Three lower bounds compared for a linear rotor in an axial field

(a) A linear rotor has H = L² + V with V = (1/2) cos θ − cos²θ, in units of its rotational constant. E₀ is its lowest energy. Bound E₀ by a solvable potential, by a factorization and by Temple's inequality.
(b) As in (a), with V = cos θ − cos²θ.

Bounds are rounded outwards (lower ones down, upper ones up), and energy variances are rounded up. Gaps, percentages and ratios of misses come from the rounded numbers as printed.

(a) The ground state has no node, so work among functions of θ alone. Here ∇²ψ = ψ″ + ψ′ cot θ, with weight sin θ. With c = cos θ ∈ [−1, 1], V = c/2 − c².

Without V, level n is n(n + 1). Since
  V + 3/2 = −c² + c/2 + 3/2 = (c + 1)(3/2 − c) ≥ 0
min–max gives E₀ ≥ −3/2.

For real W(θ), integrating ‖ψ′ + Wψ‖² by parts gives H = A†A + U, with A = d/dθ + W and U = V + div W − W², where div W = W′ + W cot θ. As A†A ≥ 0, E₀ ≥ inf U, and a number lies under U if the difference can be written with no negative term. With W = (bc + a) sin θ, U = b²c⁴ + 2abc³ + (a² − b² + 3b − 1)c² + (−2ab + 2a + 1/2)c − a² − b, and inf U is largest near a = −0.279 and b = 0.309. For W = (8c/25 − 7/25) sin θ,
  div W = 24c²/25 − 14c/25 − 8/25 and W² = −64c⁴/625 + 112c³/625 + 3c²/125 − 112c/625 + 49/625
  U = 64c⁴/625 − 112c³/625 − 8c²/125 + 149c/1250 − 249/625
  U + 9/20 = (c + 1/2)²[(1 − c)(112/625 − 64c/625) + 8/625] + (9/2500 − 3c/1250) ≥ 0
so E₀ ≥ −9/20 = −0.45.

Let E₁ be the next level in this sector. Without V, level n is n(n + 1). Since
  V + 3/2 = −c² + c/2 + 3/2 = (c + 1)(3/2 − c) ≥ 0
min–max gives E₁ ≥ 2 − 3/2 = 1/2. If E₁ ≥ ρ, then (H − E₀)(H − ρ) ≥ 0, so a state of mean energy η < ρ and variance σ² gives Temple's bounds η − σ²/(ρ − η) ≤ E₀ ≤ η.

For ψ = 1 − 3c/10 + c²/5, Hψ = −c⁴/5 + 2c³/5 + c²/20 − c/10 − 2/5. Averaging over the normalized measure, ⟨cⁿ⁺²⟩/⟨cⁿ⟩ = (n + 1)/(n + 3) and odd moments vanish, so ⟨c²⟩ = 1/3, ⟨c⁴⟩ = 1/5, ⟨c⁶⟩ = 1/7 and ⟨c⁸⟩ = 1/9. Then
  ‖ψ‖² = ⟨c⁴/25 − 3c³/25 + 49c²/100 − 3c/5 + 1⟩ = 1/125 + 49/300 + 1 = 1757/1500
  (ψ, Hψ) = ⟨−c⁶/25 + 7c⁵/50 − 31c⁴/100 + 73c³/200 + c/50 − 2/5⟩ = −1/175 − 31/500 − 2/5 = −1637/3500
  ‖Hψ‖² = ⟨c⁸/25 − 4c⁷/25 + 7c⁶/50 + 2c⁵/25 + 33c⁴/400 − 33c³/100 − 3c²/100 + 2c/25 + 4/25⟩ = 1/225 + 1/50 + 33/2000 − 1/100 + 4/25 = 3437/18000
so η = (−1637/3500)/(1757/1500) = −4911/12299 and σ² = (3437/18000)/(1757/1500) − (4911/12299)² < 0.00358. Thus E₀ ≥ −4911/12299 − 0.00358/(1/2 + 4911/12299) > −0.4033.

So −0.4033 ≤ E₀ ≤ −0.3993, a gap of 0.36% of the zero-point energy (1.10). Numerically (uncertified) E₀ ≈ −0.39969. On the same scale the lower bounds −1.5000, −0.4500 and −0.4033 miss it by 100%, 4.6% and 0.33%, and the upper by 0.035%. Here Temple's inequality comes 0.05031/0.00361 ≈ 14 times closer than the factorization.

(b) With c = cos θ ∈ [−1, 1], V = c − c².

Without V, level n is n(n + 1). Since
  V + 2 = −c² + c + 2 = (c + 1)(2 − c) ≥ 0
min–max gives E₀ ≥ −2.

With W = (bc + a) sin θ, U = b²c⁴ + 2abc³ + (a² − b² + 3b − 1)c² + (−2ab + 2a + 1)c − a² − b, and inf U is largest near a = −0.523 and b = 0.227. For W = (9c/40 − 21/40) sin θ,
  div W = 27c²/40 − 21c/20 − 9/40 and W² = −81c⁴/1600 + 189c³/800 − 9c²/40 − 189c/800 + 441/1600
  U = 81c⁴/1600 − 189c³/800 − c²/10 + 149c/800 − 801/1600
  U + 3/5 = (1 − c)[(c + 1/2)²(89/800 − 81c/1600) + (1/8)(c + 3/4)² + (1/800 − 3c/6400)] ≥ 0
so E₀ ≥ −3/5 = −0.6.

Without V, level n is n(n + 1). Since
  V + 2 = −c² + c + 2 = (c + 1)(2 − c) ≥ 0
min–max gives E₁ ≥ 2 − 2 = 0.

For ψ = 1 − 2c/3 + c²/3, (H + 1)ψ = −c⁴/3 + c³ + 2c²/3 − c + 1/3. Averaging over the normalized measure, ⟨cⁿ⁺²⟩/⟨cⁿ⟩ = (n + 1)/(n + 3) and odd moments vanish, so ⟨c²⟩ = 1/3, ⟨c⁴⟩ = 1/5, ⟨c⁶⟩ = 1/7 and ⟨c⁸⟩ = 1/9. Then
  ‖ψ‖² = ⟨c⁴/9 − 4c³/9 + 10c²/9 − 4c/3 + 1⟩ = 1/45 + 10/27 + 1 = 188/135
  (ψ, (H + 1)ψ) = ⟨−c⁶/9 + 5c⁵/9 − 7c⁴/9 + 2c³/9 + 13c²/9 − 11c/9 + 1/3⟩ = −1/63 − 7/45 + 13/27 + 1/3 = 608/945
  ‖(H + 1)ψ‖² = ⟨c⁸/9 − 2c⁷/3 + 5c⁶/9 + 2c⁵ − 16c⁴/9 − 2c³/3 + 13c²/9 − 2c/3 + 1/9⟩ = 1/81 + 5/63 − 16/45 + 13/27 + 1/9 = 932/2835
so η = −1 + (608/945)/(188/135) = −177/329 and σ² = (932/2835)/(188/135) − (152/329)² < 0.0227. Thus E₀ ≥ −177/329 − 0.0227/(177/329) > −0.5802.

So −0.5802 ≤ E₀ ≤ −0.5379, a gap of 2.9% of the zero-point energy (1.46). Numerically (uncertified) E₀ ≈ −0.54105. On the same scale the lower bounds −2.0000, −0.6000 and −0.5802 miss it by 100%, 4.0% and 2.7%, and the upper by 0.22%. Here Temple's inequality comes 0.05895/0.03915 ≈ 1.5 times closer than the factorization.